Shooting with a truncated series for a quadratic-plus-quartic potential in three dimensions

(a) A particle in three dimensions has H = −∇² + V with V = r⁴ − r² (ħ²/2m = 1). E₀ is its lowest energy with angular momentum ℓ = 1. Enclose E₀ with a few terms of a Taylor series.
(b) As in (a), with V = 2r⁴ − r².
(c) As in (a), with V = 4r⁴ − r².

(a) Writing ψ = rYf(r), with Y a spherical harmonic, makes f a radial function in 5 dimensions, with ∇²f = f″ + 4f′/r and weight r⁴.

Solve (H − E)Pφ = 0 by a series P = Σcₙrⁿ with c₀ = 1, and cut it off, leaving (H − E)Pφ = Rφ. If P > 0 and R ≥ 0, Barta's inequality gives E₀ ≥ E. If R ≤ 0 up to a first zero of P, then Pφ cut off there is a trial state, and E₀ ≤ E.

With E = 4 and φ = e^(−r²), n(n + 3)cₙ = (4n − 2)cₙ₋₂ − 5cₙ₋₄ + cₙ₋₆. So c₂ = 6/10 = 3/5 and c₄ = (42/5 − 5)/28 = 17/140. Stopping there,
  P = 17r⁴/140 + 3r²/5 + 1 > 0
  R = 17r⁸/140 − r⁶/140 + 47r⁴/70 = (17/140)r⁴(r² − 1/34)² + 913r⁴/1360 ≥ 0
so E₀ ≥ 4.

With E = 6 and φ = e^(−r²), n(n + 3)cₙ = (4n − 4)cₙ₋₂ − 5cₙ₋₄ + cₙ₋₆. So c₂ = 4/10 = 2/5, c₄ = (24/5 − 5)/28 = −1/140 and c₆ = (−1/7 − 2 + 1)/54 = −4/189. Stopping there,
  P(3) = 1 + 18/5 − 81/140 − 108/7 < 0
  −R = 4r¹⁰/189 − 373r⁸/3780 + 593r⁶/3780 = (4/189)r⁶(r² − 373/160)² + 2411r⁶/57600 ≥ 0 up to r = 3
so E₀ ≤ 6.

So 4.00 ≤ E₀ ≤ 6.00, a gap of 34% of the height above the bottom of the well (5.95). Numerically (uncertified) E₀ ≈ 5.704. On the same scale the lower bound misses it by 29%, and the upper by 5.0%.

(b) With E = 6 and φ = e^(−5r²/4), n(n + 3)cₙ = (5n − 7/2)cₙ₋₂ − (29/4)cₙ₋₄ + 2cₙ₋₆. So c₂ = (13/2)/10 = 13/20 and c₄ = (429/40 − 29/4)/28 = 139/1120. Stopping there,
  P = 139r⁴/1120 + 13r²/20 + 1 > 0
  R = 139r⁸/560 + 1793r⁶/4480 + 1291r⁴/2240 ≥ 0
so E₀ ≥ 6.

With E = 33/4 and φ = e^(−r²), n(n + 3)cₙ = (4n − 25/4)cₙ₋₂ − 5cₙ₋₄ + 2cₙ₋₆. So c₂ = (7/4)/10 = 7/40 and c₄ = (273/160 − 5)/28 = −527/4480. Stopping there,
  P(3) = 1 + 63/40 − 42687/4480 < 0
  −R = 527r⁸/2240 − 4203r⁶/4480 + 17257r⁴/17920 = (527/2240)r⁴(r² − 2)² + 13r⁶/4480 + 393r⁴/17920 ≥ 0 up to r = 3
so E₀ ≤ 33/4 = 8.25.

So 6.00 ≤ E₀ ≤ 8.25, a gap of 28% of the height above the bottom of the well (7.99). Numerically (uncertified) E₀ ≈ 7.863. On the same scale the lower bound misses it by 23%, and the upper by 4.8%.

(c) With E = 9 and φ = e^(−7r²/4), n(n + 3)cₙ = (7n − 11/2)cₙ₋₂ − (53/4)cₙ₋₄ + 4cₙ₋₆. So c₂ = (17/2)/10 = 17/20 and c₄ = (153/8 − 53/4)/28 = 47/224. Stopping there,
  P = 47r⁴/224 + 17r²/20 + 1 > 0
  R = 47r⁸/56 + 2777r⁶/4480 + 887r⁴/2240 ≥ 0
so E₀ ≥ 9.

With E = 11 and φ = e^(−7r²/4), n(n + 3)cₙ = (7n − 15/2)cₙ₋₂ − (53/4)cₙ₋₄ + 4cₙ₋₆. So c₂ = (13/2)/10 = 13/20, c₄ = (533/40 − 53/4)/28 = 3/1120 and c₆ = (207/2240 − 689/80 + 4)/54 = −75/896. Stopping there,
  P(2) = 1 + 13/5 + 3/70 − 75/14 < 0
  −R = 75r¹⁰/224 − 20067r⁸/17920 + 13397r⁶/8960 = (75/224)r⁶(r² − 2)² + 3933r⁸/17920 + 1397r⁶/8960 ≥ 0 up to r = 2
so E₀ ≤ 11.

So 9.00 ≤ E₀ ≤ 11.00, a gap of 19% of the height above the bottom of the well (10.5). Numerically (uncertified) E₀ ≈ 10.427. On the same scale the lower bound misses it by 14%, and the upper by 5.5%.